The hyperfine ground state of a trapped electron with 62 nuclei

A spin 1/2, S₁, has H = Σ A S₁·I (model values, MHz) with 6 × ³⁵Cl (I = 3/2, A = 60), 8 × ³⁵Cl (I = 3/2, A = 20), 24 × ¹⁹F (I = 1/2, A = 6) and 24 × ³⁹K (I = 3/2, A = 4). Bound the lowest energy E₀.

Bounds are rounded outwards (lower ones down, upper ones up), term by term in the sums for δ. Errors come from the printed bounds.

E₀ is at least the sum of the minima of H's parts, and for spins a ≤ b a dot product lies between −a(b+1) and ab. Nucleus by nucleus, E₀ ≥ −6×60×(1/2)×(3/2 + 1) − 8×20×(1/2)×(3/2 + 1) − 24×6×(1/2)×(1/2 + 1) − 24×4×(1/2)×(3/2 + 1) = −878.

Call the groups' total spins S₂ to S₅. A star of bonds has no sign problem, so by Perron–Frobenius the ground state has each at its largest size, K = 6×3/2 = 9 for S₂, 8×3/2 = 12 for S₃, 24×1/2 = 12 for S₄ and 24×3/2 = 36 for S₅. Lieb–Mattis gives its total spin, S = |9 + 12 + 12 + 36 − 1/2| = 137/2. The collinear state gives E₀ ≤ −(1/2)×(60×9 + 20×12 + 6×12 + 4×36) = −498, and group by group E₀ ≥ −60×(1/2)×(9 + 1) − 20×(1/2)×(12 + 1) − 6×(1/2)×(12 + 1) − 4×(1/2)×(36 + 1) = −543.

Slice the couplings into nested layers, each with one coupling to a sum of spins S(…):
  40 S₁·S₂ ≥ −40×(1/2)×(9 + 1) = −200
  14 S₁·S(2,3) ≥ −14×(1/2)×(21 + 1) = −154
  2 S₁·S(2,3,4) ≥ −2×(1/2)×(33 + 1) = −34
  4 S₁·S(2,3,4,5) ≥ −4×(1/2)×(69 + 1) = −140
So E₀ ≥ −528.

For spin 1/2 and A > 0 the ground state has every group up and the central spin down, mixed with single flip-flops. Its energy is −ΣAK/2 − δ, where the secular equation reads δ = Σ A²K/(2ΣAK + 2δ − A). Here 2ΣAK = 1992 and A²K = 60²×9 = 32400, 20²×12 = 4800, 6²×12 = 432, 4²×36 = 576. The right side falls with δ, so upper and lower bounds alternate, starting from half the largest A:
  δ ≤ 30 gives δ ≥ 32400/1992 + 4800/2032 + 432/2046 + 576/2048 ≥ 16.26 + 2.36 + 0.21 + 0.28 = 19.11
  δ ≥ 19.11 gives δ ≤ 32400/1970.22 + 4800/2010.22 + 432/2024.22 + 576/2026.22 ≤ 16.45 + 2.39 + 0.22 + 0.29 = 19.35
  δ ≤ 19.35 gives δ ≥ 32400/1970.7 + 4800/2010.7 + 432/2024.7 + 576/2026.7 ≥ 16.44 + 2.387 + 0.213 + 0.284 = 19.324
  δ ≥ 19.324 gives δ ≤ 32400/1970.648 + 4800/2010.648 + 432/2024.648 + 576/2026.648 ≤ 16.442 + 2.388 + 0.214 + 0.285 = 19.329
So E₀ ≥ −(1992/4 + 19.329) = −517.329, and E₀ ≤ −517.324.

From above, couple spins of sizes a and b to c (a ⊗ b → c), step by step. In a coupled state Sᵢ acts as gᵢS(X) (projection theorem), with g = 1 at first. Joining X to Y adds the energy G times the product S(X)·S(Y), where G = Σ A gᵢgⱼ over the bonds between them:
  Align S(2,3) to 21: g = 3/7 for spin 9 and 4/7 for spin 12.
  Align S(4,5) to 48: g = 1/4 for spin 12 and 3/4 for spin 36.
  S₁ with S(2,3), 1/2 ⊗ 21 → 41/2: product (440.75 − 0.75 − 462)/2 = −11, G = 60×(3/7) + 20×(4/7) = 260/7, energy −2860/7; g scales by (0.75 − 11)/440.75 = −1/43 and 44/43.
  S(1,2,3) with S(4,5), 41/2 ⊗ 48 → 137/2: product (4760.75 − 440.75 − 2352)/2 = 984, G = 6×(−1/43)×(1/4) + 4×(−1/43)×(3/4) = −9/86, energy −4428/43.
So E₀ ≤ −2860/7 − 4428/43 < −511.54, with S = 137/2.

Diagonalizing 5 states certifies −517.3262 ≤ E₀ ≤ −517.3261 MHz. Measured from the upper end, and relative to the 19.3261 that it gains below the collinear state, the errors are 1866% for nuclei, 133% for groups, 55% for layers, 0.015% for δ's lower bound on E₀ and 30% for the coupled state. At total Sᶻ = 137/2, ⟨Sᶻ⟩ ≈ −0.481 for S₁, 8.984 for S₂, 11.998 for S₃, 12.000 for S₄ and 36.000 for S₅, which add up to it apart from rounding.